Barta's bound for the Heisenberg model on a 12-site fragment of the honeycomb lattice

For 12 spins 1/2, H = Σ Sᵢ·Sⱼ over 12 bonds: 1–2, 2–4, 3–4, 3–6, 4–7, 5–6, 6–9, 7–8, 7–10, 8–11, 9–10, 9–12. Bound the lowest energy E with total Sᶻ = 0, and the step from E to the lowest energy with Sᶻ = 1.

Bounds are rounded outwards (lower ones down, upper ones up) unless marked “about”. Errors and the step's range come from the printed bounds.

Rotating the sublattice {1,4,6,8,10,12} by π about z (Marshall) makes every exchange element −1/2, so E ≥ min Hψ/ψ for any ψ > 0 on the 924 configurations with 6 spins down. By Lieb–Mattis the ground state has spin (6 − 6)/2 = 0, so E is its energy. If a counts antiparallel bonds, ψ = 1 has Hψ/ψ = 3 − a. As a is at most 12 and averages 12×2×6×6/(12×11) = 72/11, −9 ≤ E ≤ −3.545.

Take ψ = tᵃ with t = 1.38. Exchanging an antiparallel bond's spins adds −½t^(the change in a) to the diagonal energy. The worst configuration at each a:
a | configurations | down spins of the worst | Hψ/ψ
12 | 2 | {2,3,5,7,9,11} | −3 − ½(2t⁻¹ + 2t⁻² + 6t⁻³ + 2t⁻⁴) ≥ −5.667
11 | 4 | {2,3,5,7,8,9} | −2.5 − ½(t + 2t⁻¹ + 3t⁻² + 4t⁻³ + t⁻⁴) ≥ −5.602
10 | 24 | {1,4,6,7,9,11} | −2 − ½(2 + 8t⁻¹) ≥ −5.899
9 | 80 | {2,4,5,7,9,11} | −1.5 − ½(t³ + t + 1 + 3t⁻¹ + 2t⁻² + t⁻³) ≥ −5.807
8 | 152 | {2,4,5,9,10,11} | −1 − ½(4t + 4) ≥ −5.760
7 | 212 | {1,3,6,8,9,10} | −0.5 − ½(t³ + 2t² + 2t + 2t⁻¹) ≥ −5.824
6 | 204 | {1,3,6,9,10,11} | −½(2t³ + 2t² + 2t) ≥ −5.913
5 | 136 | {2,4,5,7,8,10} | 0.5 − ½(2t³ + t² + 2t) ≥ −4.461
4 | 90 | {3…8} | 1 − ½(t⁴ + 2t³ + t) ≥ −4.132
3 | 16 | {1,2,3,4,7,10} | 1.5 − ½(3t³) ≥ −2.443
2 | 4 | {1…6} | 2 − ½(2t⁴) ≥ −1.627
So E ≥ −5.913. Raising t worsens the row a = 6, and lowering it a = 10. Numerically, those values of a hold 2.6% and 21% of the true state's weight.

For comparison, H is the sum of the stars of 1, 2 and 3 bonds around {1,4,6,8,10,12}, with the minima −(1 + 2)/4, −(2 + 2)/4 and −(3 + 2)/4, so E ≥ −2×0.75 − 2×1 − 2×1.25 = −6.

The eigenvector certifies −5.24523 ≤ E ≤ −5.24522. Barta's and Rayleigh's bounds, each optimized, with parameters counted after symmetry and errors relative to that upper end:
  tᵃ (1 parameter): −5.902 (13%) and −4.902 (6.5%)
  a factor per bond (7 parameters): −5.568 (6.2%) and −5.146 (1.9%)
  + pairs at distance 2 (15 parameters, 0.1 s): −5.499 (4.8%) and −5.177 (1.3%)
  + all pairs (30 parameters, 0.2 s): −5.358 (2.2%) and −5.232 (0.25%)
Rayleigh's best t is about 1.629, and at its unrounded value Barta's bound is about −8.6.

With 5 spins down, such functions give [−5.097, −4.894]. So by them alone the singlet–triplet gap lies between −5.097 + 5.232 = 0.135 and −4.894 + 5.358 = 0.464. That sector's eigenvector certifies [−4.91198, −4.91197], and the two eigenvectors narrow the difference to [0.33324, 0.33326].